Quantum bond vibrations in the anion of biphenylene, C₁₂H₈⁻

In a Su–Schrieffer–Heeger model without Coulomb terms, 13 π electrons in all, each of spin ½, move on 12 carbon atoms, bonded along 1–2–3–4–5–6–1, 4–12–7–8–9–10–11–12, 5–7. The one-electron matrix h has −t on each of the 14 bonds, and each t is the coordinate of its own untruncated oscillator, with the potential (t − 1)²/κ and the quantum ω. In units of an unstrained bond's hopping, κ = 1 and ω = 0.05. Enclose the ground energy E, counted from the free oscillators' zero-point energy.

Bounds are rounded outwards (lower ones down, upper ones up), and both terms of a bond's energy are rounded so as to lower it. The tables' gaps come from the printed numbers.

At t = 1, det(x + h) = (x³ + x² − 2x − 1)(x³ − x² − 2x + 1)(x³ + 3x² − 3)(x³ − 3x² + 3). The occupied Hückel levels are −2.532, −1.802, −1.347, −1.247, −0.879, −0.445, 0.445, the last singly, which before rounding give −16.060. A Lewis structure that doubles 1–6, 2–3, 4–12, 5–7, 8–9, at t = 2, gives E ≤ −5·3 = −15.

At any geometry the electrons' energy is at least −tr|X| + μ, with X = h − μ, and tr|X| ≤ tr(A + XA⁻¹X)/2 for every matrix A > 0. That is quadratic in the t's, so H lies above a set of softened harmonic oscillators. For μ = 0 and a diagonal A, each atom adds −A/2. A bond gains −ct², with c the mean of 1/A on its two atoms, and its ground energy is −c/(1 − κc) + (ω/2)(√(1 − κc) − 1).
A = 2.5, as in McClelland's bound, gives E ≥ −12·1.25 − 14(0.6667 + 0.0057) = −24.4136. Better, take A = 2.4 on the eight atoms with two bonds and 2.8 on the four atoms with three bonds:
six bonds of type 2–2: c = 5/12, 1 − κc = 7/12, energy −0.7143 − 0.006
four bonds of type 2–3: c = 65/168, 1 − κc = 103/168, energy −0.6311 − 0.0055
four bonds of type 3–3: c = 5/14, 1 − κc = 9/14, energy −0.5556 − 0.005
So E ≥ −(8·2.4 + 4·2.8)/2 − 6·0.7203 − 4·0.6366 − 4·0.5606 = −24.3106.

From above, relaxing the bonds to t = 1 + κp, with p the bond order, moves the levels to −3.83, −2.96, −2.08, −2.04, −1.52, −0.73, 0.73, at an elastic cost of 4.780. From the unrounded levels, that determinant gives E ≤ −20.830, and mixing in states with one phonon and one electron–hole pair gives E ≤ −20.864 (30 ms). The tables give upper minus lower bound relative to the upper bound's gain over Hückel, here 4.804. The choice A = |X|, with μ at the Fermi level, makes the inequality exact at one geometry, but here μ lies on the half-filled level, so |X| is singular. The first two rows are worked above, and the last bound is a separate certificate with a full matrix A.
A | E ≥ | gap
a number | −24.4136 | 74%
by number of bonds | −24.3106 | 72%
optimized (0.4 s) | −21.228 | 7.6%

The optimized A leaves frequencies of 0.04, 0.41, 0.41, 0.42, 0.49, 0.56, 0.58, 0.58, 0.59, 0.68, 0.71, 0.72, 0.73, 0.80 times ω. Against the determinant it loses 0.398, 60% of that in the potential's minimum and 40% in zero-point energy, while the phonon admixture gains 0.034. Uncertified:
bonds | relaxed t | mean t in the lower bound
1–2, 9–10 | 1.59 | 1.59
1–6, 2–3, 8–9, 10–11 | 1.67 | 1.68
3–4, 5–6, 7–8, 11–12 | 1.64 | 1.61
4–5, 7–12 | 1.43 | 1.43
4–12, 5–7 | 1.37 | 1.37

one change | range of relaxed t | E ≥, optimized A | E ≤ | gap
ω = 0.03 | as above | −21.166 | −20.850 | 6.6%
ω = 0.3 | as above | −21.946 | −21.006 | 19%
ω = 0.5 | as above | −22.440 | −21.098 | 27%
ω = 1 | as above | −23.533 | −21.282 | 43%
κ = 0.1 | 1.04 to 1.07 | −16.610 | −16.541 | 14%
κ = 0.2 | 1.08 to 1.13 | −17.127 | −17.022 | 11%
κ = 0.3 | 1.12 to 1.20 | −17.639 | −17.502 | 9.5%
κ = 1.2 | 1.44 to 1.81 | −22.265 | −21.824 | 7.7%
κ = 1.5 | 1.54 to 2.01 | −23.830 | −23.265 | 7.8%